A local average in the lattice gas with at most two particles to a bond on the sodalite net

The infinite sodalite net has sites A to F in each cell (x,y,z). The bonds are A–B, A–C, A–D(1,0,0), A–E(0,0,−1), B–C(0,1,0), B–D, B–F(0,0,−1), C–E, C–F(1,0,0), D–E(0,1,0), D–F, E–F and their translates, where a bare letter means cell 0. Each site holds n = 0 to 2 particles, and cᵢⱼ is 1 if nᵢ + nⱼ > 2 and otherwise 0. The Boltzmann weight has a factor (1 − cᵢⱼ) for each bond and (2/3)^nᵢ for each site. Bound ⟨nᵢ⟩ on site F, averaged over the lattice's symmetries, in any periodic Gibbs state.

Bounds are rounded outwards (lower ones down, upper ones up), and the gaps between them come from the printed numbers.

Averaging over lattice symmetries keeps a state Gibbs. In a Gibbs state any finite set of free sites has Boltzmann probabilities given its boundary (the Dobrushin–Lanford–Ruelle equations), but the boundary's distribution is unknown. So any quantity's average lies between its least and greatest conditional mean, and terms that average to zero by symmetry may be added to it first. The tables give these conditional means, with one boundary state for each distinct row of means, and in each ⟨X⟩ is the wanted average. Boundary states that break an exclusion, or leave the free sites no allowed state, cannot occur and are left out.

Let site 0 = A be free, with the boundary 1 = B, 2 = C, 3 = D(1,0,0), 4 = E(0,0,−1). Take X = n₀, Y = n₀², V = (n₁² + n₂² + n₃² + n₄²)/4 and W = (n₁ + n₂ + n₃ + n₄)/4. By symmetry ⟨Y⟩ = ⟨V⟩ and ⟨X⟩ = ⟨W⟩.
boundary | odds 0:1:2 | X | Y | V | W | X − (4/5)(Y − V) + (4/5)(X − W) | X − (1/33)(Y − V) − (7/33)(X − W)
0000 | 9:6:4 | 14/19 | 22/19 | 0 | 0 | 2/5 | 6/11
0001 | 3:2:0 | 2/5 | 2/5 | 1/4 | 1/4 | 2/5 | 0.364
0002 | 1:0:0 | 0 | 0 | 1 | 1/2 | 2/5 | 0.136
0011 | 3:2:0 | 2/5 | 2/5 | 1/2 | 1/2 | 2/5 | 0.424
0012 | 1:0:0 | 0 | 0 | 5/4 | 3/4 | 2/5 | 0.197
0022 | 1:0:0 | 0 | 0 | 2 | 1 | 0.800 | 0.273
0111 | 3:2:0 | 2/5 | 2/5 | 3/4 | 3/4 | 2/5 | 0.485
0112 | 1:0:0 | 0 | 0 | 3/2 | 1 | 2/5 | 0.258
0122 | 1:0:0 | 0 | 0 | 9/4 | 5/4 | 0.800 | 0.333
0222 | 1:0:0 | 0 | 0 | 3 | 3/2 | 1.200 | 0.409
1111 | 3:2:0 | 2/5 | 2/5 | 1 | 1 | 2/5 | 6/11
1112 | 1:0:0 | 0 | 0 | 7/4 | 5/4 | 2/5 | 0.318
1122 | 1:0:0 | 0 | 0 | 5/2 | 3/2 | 0.800 | 0.394
1222 | 1:0:0 | 0 | 0 | 13/4 | 7/4 | 1.200 | 0.470
2222 | 1:0:0 | 0 | 0 | 4 | 2 | 1.600 | 6/11
X − (4/5)(Y − V) + (4/5)(X − W) is least at 0000, 0001 and seven other rows, so ⟨X⟩ ≥ 2/5. X − (1/33)(Y − V) − (7/33)(X − W) is greatest at 0000, 1111 and 2222, so ⟨X⟩ ≤ 6/11.

Using every such identity gives a linear program for the boundary states' probabilities. Each row below adds one set of free sites, which replaces any that it contains. Gaps are relative to |⟨nᵢ⟩|, which is 0.413 at the last row's midpoint.
region added | unknowns | ⟨nᵢ⟩ ≥ | ⟨nᵢ⟩ ≤ | gap | time
each single site | 21 | 0.400 | 0.546 | 35% | <0.01 s
A, B | 144 | 0.400 | 0.422 | 5.3% | 0.02 s
E(0,0,−1), A, B | 648 | 0.400 | 0.422 | 5.3% | 0.4 s
A, B, C | 2,133 | 0.404 | 0.422 | 4.4% | 11 s
E(0,0,−1), F(0,0,−1), A, B | 2,034 | 0.404 | 0.422 | 4.4% | 7 s

In row 2, the range is [0.000, 0.546] from one region and its own symmetries alone, [0.400, 0.477] with identities between single sites and [0.400, 0.429] with those between pairs. The largest shifts, in total variation, that each neighbour alone can cause in a site's distribution sum to as much as 4×10/19 ≈ 2.11, so Dobrushin's criterion does not apply. With the weight (2/3)^(nᵢ) changed to w^(nᵢ), row 2 gives [0.267, 0.274] at w = 1/3, [0.342, 0.357] at w = 1/2, [0.436, 0.466] at w = 4/5 and [0.453, 0.488] at w = 7/8.